Replacing an exponential by a rational function for a Gaussian well in three dimensions

(a) A particle in three dimensions has H = −∇² + V with V = r²/4 − 40e^(−r²) (ħ²/2m = 1). E₀ is its lowest energy. Enclose E₀ using only rational arithmetic for the lower bound.
(b) As in (a), with V = r² − 40e^(−r²).
(c) As in (a), with V = 4r² − 40e^(−r²).

Bounds are rounded outwards (lower ones down, upper ones up). Gaps and percentages come from the rounded numbers as printed.

(a) The ground state has no node, so work among radial states. Here ∇²ψ = ψ″ + 2ψ′/r, with weight r².

For real W(r), integrating ‖ψ′ + Wψ‖² by parts gives H = A†A + U, with A = d/dr + W and U = V + div W − W², where div W = W′ + 2W/r (it is enough to treat ψ that vanish near r = 0). As A†A ≥ 0, E₀ ≥ inf U, and a number lies under U if the difference can be written with no negative term. Cutting the series of e^(r²) makes the well deeper, so V may be replaced by a rational function under it.

With V ≥ r²/4 − 40/(1 + r²) and W = 21r/(2(r² + 2)),
  div W − W² = −21(19r² − 12)/(4(r² + 2)²)
  (r² + 1)(r² + 2)²(U + 49/2) = r⁸/4 + 103r⁶/4 − 61r⁴/4 + r²/4 + 1 = r²(r² − 1/2)²(r²/4 + 26) + (625/64)(r² − 8/25)² + 59r⁴/64 ≥ 0
so E₀ ≥ −49/2 = −24.5.

With V ≥ r²/4 − 40/(1 + r² + r⁴/2) and W = 23r/(2(r² + 2)),
  div W − W² = −69(7r² − 4)/(4(r² + 2)²)
  (r² + 2)²(r⁴ + 2r² + 2)(U + 47/2) = r¹⁰/4 + 25r⁸ + 95r⁶/4 + 161r⁴/2 − 91r²/2 + 6 = (r² − 1/4)²(r⁶/4 + 201r⁴/8 + 2323r²/64 + 96) + 69r⁴/64 + 237r²/1024 ≥ 0
so E₀ ≥ −47/2 = −23.5.

Upper bound. With the true V, ψ = e^(−ar²/2) has ⟨H⟩ = 3a/2 + 3/(8a) − 40(a/(a + 1))^(3/2), least near a = 5.08. For a = 5, E₀ ≤ 15/2 + 3/40 − 40(5/6)^(3/2) = 303/40 − 50√30/9 < −22.85.

So −23.50 ≤ E₀ ≤ −22.85, a gap of 8.6% of the kinetic energy (7.55). Numerically (uncertified) E₀ ≈ −22.895. On the same scale the lower bounds −24.50 and −23.50 miss it by 21% and 8.0%, and the upper by 0.60%.

(b) With V ≥ r² − 40/(1 + r²) and W = 21r/(2(r² + 2)),
  div W − W² = −21(19r² − 12)/(4(r² + 2)²)
  (r² + 1)(r² + 2)²(U + 97/4) = r⁸ + 117r⁶/4 − 21r⁴/2 + 5r²/4 = (441/20)r²(r² − 5/21)² + r⁸ + 36r⁶/5 ≥ 0
so E₀ ≥ −97/4 = −24.25.

With V ≥ r² − 40/(1 + r² + r⁴/2) and W = 12r/(r² + 2),
  div W − W² = −12(11r² − 6)/(r² + 2)²
  (r² + 2)²(r⁴ + 2r² + 2)(U + 70/3) = r¹⁰ + 88r⁸/3 + 22r⁶ + 212r⁴/3 − 176r²/3 + 32/3 = (r² − 1/3)²(r⁶ + 30r⁴ + 377r²/9 + 2572/27) + 5r²/27 + 20/243 ≥ 0
so E₀ ≥ −70/3 > −23.334.

Upper bound. With the true V, ψ = e^(−ar²/2) has ⟨H⟩ = 3a/2 + 3/(2a) − 40(a/(a + 1))^(3/2), least near a = 5.17. For a = 5, E₀ ≤ 15/2 + 3/10 − 40(5/6)^(3/2) = 39/5 − 50√30/9 < −22.629.

So −23.334 ≤ E₀ ≤ −22.629, a gap of 9.2% of the kinetic energy (7.70). Numerically (uncertified) E₀ ≈ −22.6725. On the same scale the lower bounds −24.250 and −23.334 miss it by 20% and 8.6%, and the upper by 0.56%.

(c) With V ≥ 4r² − 40/(1 + r²) and W = 11r/(r² + 2),
  div W − W² = −22(5r² − 3)/(r² + 2)²
  (r² + 1)(r² + 2)²(U + 118/5) = 4r⁸ + 218r⁶/5 + 4r²/5 + 2/5 ≥ 0
so E₀ ≥ −118/5 = −23.6.

With V ≥ 4r² − 40/(1 + r² + r⁴/2) and W = 118r/(5(r² + 4)),
  div W − W² = −118(113r² − 60)/(25(r² + 4)²)
  (r² + 4)²(r⁴ + 2r² + 2)(U + 223/10) = 4r¹⁰ + 623r⁸/10 − 4359r⁶/25 + 2167r⁴/25 + 1452r²/25 = r²(r² − 3/2)²(4r⁴ + 16412r²/225 + 1936/75) + 611r⁸/450 + 724r⁶/75 ≥ 0
so E₀ ≥ −223/10 = −22.3.

With V ≥ 4r² − 40/(1 + r² + r⁴/2 + r⁶/6) and W = 121r/(5(r² + 4)),
  div W − W² = −484(29r² − 15)/(25(r² + 4)²)
  (r² + 4)²(r⁶ + 3r⁴ + 6r² + 6)(U + 1093/50) = 4r¹² + 3293r¹⁰/50 − 6849r⁸/50 + 491r⁶/25 + 1707r⁴/25 − 72r²/5 + 24/25 = (r² − 6/5)²[(800/27)(r² − 3/20)² + 4r⁸ + 11887r⁶/162 + 271r⁴/108] + 4219r¹⁰/2025 + 3307r⁸/2700 ≥ 0
so E₀ ≥ −1093/50 = −21.86.

Upper bound. With the true V, ψ = e^(−ar²/2) has ⟨H⟩ = 3a/2 + 6/a − 40(a/(a + 1))^(3/2), least near a = 5.51. For a = 11/2, E₀ ≤ 33/4 + 12/11 − 40(11/13)^(3/2) < −21.793.

So −21.860 ≤ E₀ ≤ −21.793, a gap of 0.81% of the kinetic energy (8.23). Numerically (uncertified) E₀ ≈ −21.8206. On the same scale the lower bounds −23.600, −22.300 and −21.860 miss it by 22%, 5.8% and 0.48%, and the upper by 0.34%.